Hydrogen in a quarter ball with a Neumann wall: local-energy bounds

In atomic units, H = −½∇² − 1/r acts in the 3D continuum region r < 5, 0 < φ < π/2, with ∂ψ/∂r = 0 at r = 5 and ψ = 0 on the flat part of the boundary. Bound E, the lowest level with the angular factor sin²θ sin 2φ, from both sides. Levels are counted within that sector.

Bounds are rounded outwards (lower ones down, upper ones up). Gaps come from the printed numbers.

The angular factor is an eigenfunction of the angular Laplacian with eigenvalue −6. Put r = 5x and write the radial function as r² f(x). On 0 < x < 1,
  Hf = [−x f″ − 6f′ − 10f]/(50x).
The boundary condition is f′(1) = −2f(1). If f > 0 inside, E lies between the extremes of the local energy e = Hf/f (Barta). For e to stay finite, f needs f′(0) = −(5/3)f(0) (the cusp).

For f = a₀ + a₁x + a₂x² that means 5a₀ + 3a₁ = 0 and 2a₀ + 3a₁ + 4a₂ = 0, so f = 12 − 20x + 9x². Then e = (37 − 45x)/(300 − 500x + 225x²), which is least at x = 1 and greatest near x = 0.40, so −0.32 ≤ E ≤ 0.140.

Degree 4 allows:
  f = 18 − 30x + 23x² − 10x³ + 2x⁴,
  f′ = −30 + 46x − 30x² + 8x³,
  f″ = 46 − 60x + 24x²,
  50x·Hf = −22x + 10x² + 28x³ − 20x⁴,
  e = (−11 + 5x + 14x² − 10x³)/(450 − 750x + 575x² − 250x³ + 50x⁴).
Expand both polynomials in x^j(1 − x)^(4 − j):
j | numerator | denominator | ratio
0 | −11 | 450 | −0.0244
1 | −39 | 1050 | −0.0371
2 | −37 | 1025 | −0.0361
3 | −11 | 450 | −0.0244
4 | −2 | 75 | −0.0267
The denominators are positive, so f has no other zero and e is a weighted mean of the ratios. Rows 1 and 0, rounded outwards, prove −0.0372 ≤ E ≤ −0.0244. Subdivision sharpens that to −0.0329 ≤ E ≤ −0.0244, with e least near x = 0.47.

Degree 7 does better:
  f = 2355 − 3925x + 3043x² − 1501x³ + 538x⁴ − 150x⁵ + 32x⁶ − 4x⁷,
  f′ = −3925 + 6086x − 4503x² + 2152x³ − 750x⁴ + 192x⁵ − 28x⁶,
  f″ = 6086 − 9006x + 6456x² − 3000x³ + 960x⁴ − 168x⁵,
  50x·Hf = −3352x + 5594x² − 4358x³ + 2120x⁴ − 612x⁵ + 16x⁶ + 40x⁷,
  e = (−1676 + 2797x − 2179x² + 1060x³ − 306x⁴ + 8x⁵ + 20x⁶)/(58875 − 98125x + 76075x² − 37525x³ + 13450x⁴ − 3750x⁵ + 800x⁶ − 100x⁷).
Expand both polynomials in x^j(1 − x)^(7 − j):
j | numerator | denominator | ratio
0 | −1676 | 58875 | −0.0284671
1 | −8935 | 314000 | −0.0284554
2 | −20593 | 723700 | −0.0284552
3 | −26540 | 931600 | −0.0284886
4 | −20576 | 722225 | −0.0284897
5 | −9581 | 336700 | −0.0284556
6 | −2487 | 87300 | −0.0284880
7 | −276 | 9700 | −0.0284536
Rows 4 and 7, rounded outwards, prove −0.0284898 ≤ E ≤ −0.0284536. Subdivision sharpens that to −0.0284763 ≤ E ≤ −0.0284536, with e least near x = 0.62.

The next level in the sector is Δ ≈ 0.713 higher. Polynomials fitted to flatten e about a numerical solution's energy, checked exactly, give:
degree | lower | upper | gap/Δ | seconds
4 | −0.0314 | −0.0255 | 0.0083 | 0.005
6 | −0.028482 | −0.028457 | 3.5e-5 | 0.009
8 | −0.028469733 | −0.028469677 | 7.9e-8 | 0.01

At E ≈ −0.02847 the eigenfunction's series begins 1 − 1.67x + 1.29x² − 0.637x³ + 0.228x⁴ − 0.0638x⁵, and f/2355 begins 1 − 1.67x + 1.29x² − 0.637x³ + 0.228x⁴ − 0.0637x⁵. The printed f of degree 7 has ⟨r⟩ ≈ 4.068, against 4.068 for the eigenfunction (both uncertified). Its bounds are 3.2e-5 Δ apart, while its mean energy agrees with E to 1e-8 Δ.

Local-energy bounds on the same level as the outer wall moves:
outer wall's r | lower | upper
3.5 | 0.09797 | 0.09798
4.5 | −0.00355 | −0.00354
5 | −0.02847 | −0.02846
6.5 | −0.06270 | −0.06269
The level crosses zero between r = 3.5 and 4.5.